Flux 0 or π in the attractive Hubbard model on the frustrated diamond chain

Spin-½ electrons move on an infinite one-dimensional lattice with sites A, B and C in each cell. Each cell's bonds, with the far end's cell offset in brackets, are of two types:
  α (sides): A–B, A–C, B–A(1), C–A(1)
  β (short diagonals): B–C
Coordination numbers are 4 for A, and 3 for B and C.

  H = −Σ_bonds t T_ij + Σ_sites U d_i,

with T_ij = Σ_σ (c†_iσ c_jσ + h.c.), n_i = n_i↑ + n_i↓ and d_i = n_i↑ n_i↓. Here t = 1 and U = −4. In a second model t has the opposite sign on B–C, in every cell. Which has the lower ground-state energy per site e, at n = 1/3, 2/3, 1, 4/3 and 5/3 electrons per site?

Bounds are rounded outwards (lower ones down, upper ones up), and a tiny safety margin can shift even round values. Gaps come from the printed numbers.

Only the product of signs around a ring matters. The mean diagonal element of the k-th power of the matrix −t_ij sums closed walks of k steps. For k = 2 to 5 it is 10/3, −4, 22 and −140/3 in the first model, and 10/3, 4, 22 and 140/3 in the second, so rings of three sites tell them apart.

Lower bounds come from Anderson's argument. In a symmetry-averaged state equivalent terms have equal means, so one cell of H − μ Σ n_i has the same mean as any cluster operator h with the same total coefficient for each type of term. That mean is at least the lowest level of h over all particle numbers. The equivalent sites are B ~ C. In the second model the symmetries may change signs of c, so within a type a hopping on a reversed bond counts with a minus sign. The coefficients are optimized on the sites A0 B0 C0 A1, and then on A0 B0 C0 A1 B1 C1 A2 B2, there with T_ij and S_i·S_j allowed on further pairs (S_i the spin at i), in 20 s a point. Sites are named by position, so B1 is site B of cell 1. Upper bounds are from matrix-product states of bond dimension up to 56. The gap between the two is given relative to the energy that the upper bound gains over uncorrelated sites, filled at random so as to minimize just the on-site terms.

For the first model at n = 1, with sites numbered from 1 as listed, the coefficients on four sites, at μ = −1.333, round to
  h = −4(T_12 + T_13 + T_24 + T_34)/4 − T_23 − 4(d_1 + d_4)/2 − 8(d_2 + d_3)/2 + 1.333(n_1 + n_4)/2 + 2.666(n_2 + n_3)/2.
With 0, 1, 2, … electrons the lowest levels are about 0.00, −1.51, −4.25, −3.96, −4.792, −3.96, −4.792, −3.82, −4.00. The proved minimum gives e ≥ [−4.7925 − 1.333 × 3]/3 ≥ −2.931.

For the second, the coefficients on four sites, at μ = −2.667, round to
  h = −4(T_12 + T_13 + T_24 + T_34)/4 + T_23 − 4(d_1 + d_4)/2 − 8(d_2 + d_3)/2 + 2.667(n_1 + n_4)/2 + 5.334(n_2 + n_3)/2.
The levels are about 0.00, 0.18, −0.790, 0.04, −0.790, 0.05, −0.25, 2.49, 4.00. The proved minimum gives e ≥ [−0.7905 − 2.667 × 3]/3 ≥ −2.931.

The table's other lower bounds, including all those on 8 sites, come from separate certificates that are not shown. Unless stated otherwise, what follows uses the better lower bound in each row.
n | model | lower bound, 4 sites | lower bound, 8 sites | upper bound | uncorrelated sites | gap
1/3 | first | −1.358 | −1.258 | −1.226 | −0.667 | 5.7%
1/3 | second | −1.096 | −1.016 | −0.996 | −0.667 | 6.1%
2/3 | first | −2.373 | −2.246 | −2.211 | −1.333 | 4.0%
2/3 | second | −2.042 | −1.923 | −1.895 | −1.333 | 5.0%
1 | first | −2.931 | −2.788 | −2.750 | −2.000 | 5.1%
1 | second | −2.931 | −2.788 | −2.750 | −2.000 | 5.1%
4/3 | first | −3.375 | −3.257 | −3.228 | −2.667 | 5.2%
4/3 | second | −3.706 | −3.579 | −3.545 | −2.667 | 3.9%
5/3 | first | −3.762 | −3.683 | −3.663 | −3.333 | 6.1%
5/3 | second | −4.024 | −3.925 | −3.893 | −3.333 | 5.7%

The second energy minus the first lies, at
  n = 1/3: between −1.016 + 1.226 = 0.21 and −0.996 + 1.258 = 0.262, so the first model is lower.
  n = 2/3: between −1.923 + 2.211 = 0.288 and −1.895 + 2.246 = 0.351, so the first model is lower.
  n = 1: between −2.788 + 2.750 = −0.038 and −2.750 + 2.788 = 0.038, so these bounds do not decide. The energies are in fact equal: up to signs of c the second model reverses every t, and so does particle–hole conjugation.
  n = 4/3: between −3.579 + 3.228 = −0.351 and −3.545 + 3.257 = −0.288, so the second model is lower.
  n = 5/3: between −3.925 + 3.663 = −0.262 and −3.893 + 3.683 = −0.21, so the second model is lower.
The 4-site bounds already decide n = 1/3, 2/3, 4/3 and 5/3. By continuity the two energies cross between n = 2/3 and 4/3.